The hyperfine ground state of an organic radical with 23 nuclei

A spin 1/2, S₁, has H = Σ A S₁·I (model values, MHz) with 3 × ¹H (I = 1/2, A = 50), 3 × ¹H (I = 1/2, A = 40), 6 × ²H (I = 1, A = 30), 3 × ¹H (I = 1/2, A = 24), 2 × ¹⁴N (I = 1, A = 5), 4 × ¹H (I = 1/2, A = 4), 1 × ¹³C (I = 1/2, A = −3) and 1 × ¹H (I = 1/2, A = −8). Bound the lowest energy E₀.

Bounds are rounded outwards (lower ones down, upper ones up), term by term in the sums for δ. Errors come from the printed bounds.

E₀ is at least the sum of the minima of H's parts, and for spins a ≤ b a dot product lies between −a(b+1) and ab. Nucleus by nucleus, E₀ ≥ −3×50×(1/2)×(1/2 + 1) − 3×40×(1/2)×(1/2 + 1) − 6×30×(1/2)×(1 + 1) − 3×24×(1/2)×(1/2 + 1) − 2×5×(1/2)×(1 + 1) − 4×4×(1/2)×(1/2 + 1) − 3×(1/2)×(1/2) − 8×(1/2)×(1/2) = −461.25.

Call the groups' total spins S₂ to S₉. A star of bonds has no sign problem, so by Perron–Frobenius the ground state has each at its largest size, K = 3×1/2 = 3/2 for S₂, 3×1/2 = 3/2 for S₃, 6×1 = 6 for S₄, 3×1/2 = 3/2 for S₅, 2×1 = 2 for S₆, 4×1/2 = 2 for S₇, 1/2 for S₈ and 1/2 for S₉. Lieb–Mattis gives its total spin, S = |3/2 + 3/2 + 6 + 3/2 + 2 + 2 − 1/2 − 1/2 − 1/2| = 13. The collinear state gives E₀ ≤ −(1/2)×(50×3/2 + 40×3/2 + 30×6 + 24×3/2 + 5×2 + 4×2 + 3×1/2 + 8×1/2) = −187.25, and group by group E₀ ≥ −50×(1/2)×(3/2 + 1) − 40×(1/2)×(3/2 + 1) − 30×(1/2)×(6 + 1) − 24×(1/2)×(3/2 + 1) − 5×(1/2)×(2 + 1) − 4×(1/2)×(2 + 1) − 3×(1/2)×(1/2) − 8×(1/2)×(1/2) = −263.75.

Slice the couplings into nested layers, each with one coupling to a sum of spins S(…):
  10 S₁·S₂ ≥ −10×(1/2)×(3/2 + 1) = −12.5
  10 S₁·S(2,3) ≥ −10×(1/2)×(3 + 1) = −20
  6 S₁·S(2,3,4) ≥ −6×(1/2)×(9 + 1) = −30
  19 S₁·S(2,3,4,5) ≥ −19×(1/2)×(21/2 + 1) = −109.25
  S₁·S(2…6) ≥ −1×(1/2)×(25/2 + 1) = −6.75
  4 S₁·S(2…7) ≥ −4×(1/2)×(29/2 + 1) = −31
  −3 S₁·S₈ ≥ −3×(1/2)×(1/2) = −0.75
  −8 S₁·S₉ ≥ −8×(1/2)×(1/2) = −2
So E₀ ≥ −212.25.

The negative couplings give at least −2.75, and the positive ones can be treated better. For spin 1/2 and A > 0 the ground state has every group up and the central spin down, mixed with single flip-flops. Its energy is −ΣAK/2 − δ, where the secular equation reads δ = Σ A²K/(2ΣAK + 2δ − A). Here 2ΣAK = 738 and A²K = 50²×3/2 = 3750, 40²×3/2 = 2400, 30²×6 = 5400, 24²×3/2 = 864, 5²×2 = 50, 4²×2 = 32. The right side falls with δ, so upper and lower bounds alternate, starting from half the largest A:
  δ ≤ 25 gives δ ≥ 3750/738 + 2400/748 + 5400/758 + 864/764 + 50/783 + 32/784 ≥ 5.08 + 3.2 + 7.12 + 1.13 + 0.06 + 0.04 = 16.63
  δ ≥ 16.63 gives δ ≤ 3750/721.26 + 2400/731.26 + 5400/741.26 + 864/747.26 + 50/766.26 + 32/767.26 ≤ 5.2 + 3.29 + 7.29 + 1.16 + 0.07 + 0.05 = 17.06
  δ ≤ 17.06 gives δ ≥ 3750/722.12 + 2400/732.12 + 5400/742.12 + 864/748.12 + 50/767.12 + 32/768.12 ≥ 5.193 + 3.278 + 7.276 + 1.154 + 0.065 + 0.041 = 17.007
  δ ≥ 17.007 gives δ ≤ 3750/722.014 + 2400/732.014 + 5400/742.014 + 864/748.014 + 50/767.014 + 32/768.014 ≤ 5.194 + 3.279 + 7.278 + 1.156 + 0.066 + 0.042 = 17.015
So E₀ ≥ −2.75 − (738/4 + 17.015) = −204.265.

From above, couple spins of sizes a and b to c (a ⊗ b → c), step by step. In a coupled state Sᵢ acts as gᵢS(X) (projection theorem), with g = 1 at first. Joining X to Y adds the energy G times the product S(X)·S(Y), where G = Σ A gᵢgⱼ over the bonds between them:
  Align S(1,9) to 1: g = 1/2, inner bonds −8×0.25 = −2.
  Align S(2,3,4,5) to 21/2: g = 1/7 for spin 3/2 and 4/7 for spin 6.
  Align S(6,7) to 4: g = 1/2.
  S(1,9) with S(2,3,4,5), 1 ⊗ 21/2 → 19/2: product (99.75 − 2 − 120.75)/2 = −11.5, G = 50×(1/7)×(1/2) + 40×(1/7)×(1/2) + 30×(1/2)×(4/7) + 24×(1/7)×(1/2) = 117/7, energy −2691/14; g scales by (2 − 11.5)/99.75 = −2/21 and 23/21.
  S(1…5,9) with S(6,7), 19/2 ⊗ 4 → 27/2: product (195.75 − 99.75 − 20)/2 = 38, G = 5×(−1/21)×(1/2) + 4×(−1/21)×(1/2) = −3/14, energy −57/7; g scales by (99.75 + 38)/195.75 = 19/27 and 8/27.
  S(1…7,9) with S₈, 27/2 ⊗ 1/2 → 13: product (182 − 195.75 − 0.75)/2 = −7.25, G = −3×(−19/567) = 19/189, energy −551/756.
So E₀ ≤ −2 − 2691/14 − 57/7 − 551/756 < −203.08, with S = 13.

Diagonalizing 138 states certifies −204.224 ≤ E₀ ≤ −204.223 MHz. Measured from the upper end, and relative to the 16.973 that it gains below the collinear state, the errors are 1514% for nuclei, 351% for groups, 47% for layers, 0.25% for δ and 6.7% for the coupled state. At total Sᶻ = 13, ⟨Sᶻ⟩ ≈ −0.453 for S₁, 1.475 for S₂, 1.481 for S₃, 5.942 for S₄, 1.488 for S₅, 1.995 for S₆, 1.996 for S₇, −0.463 for S₈ and −0.461 for S₉.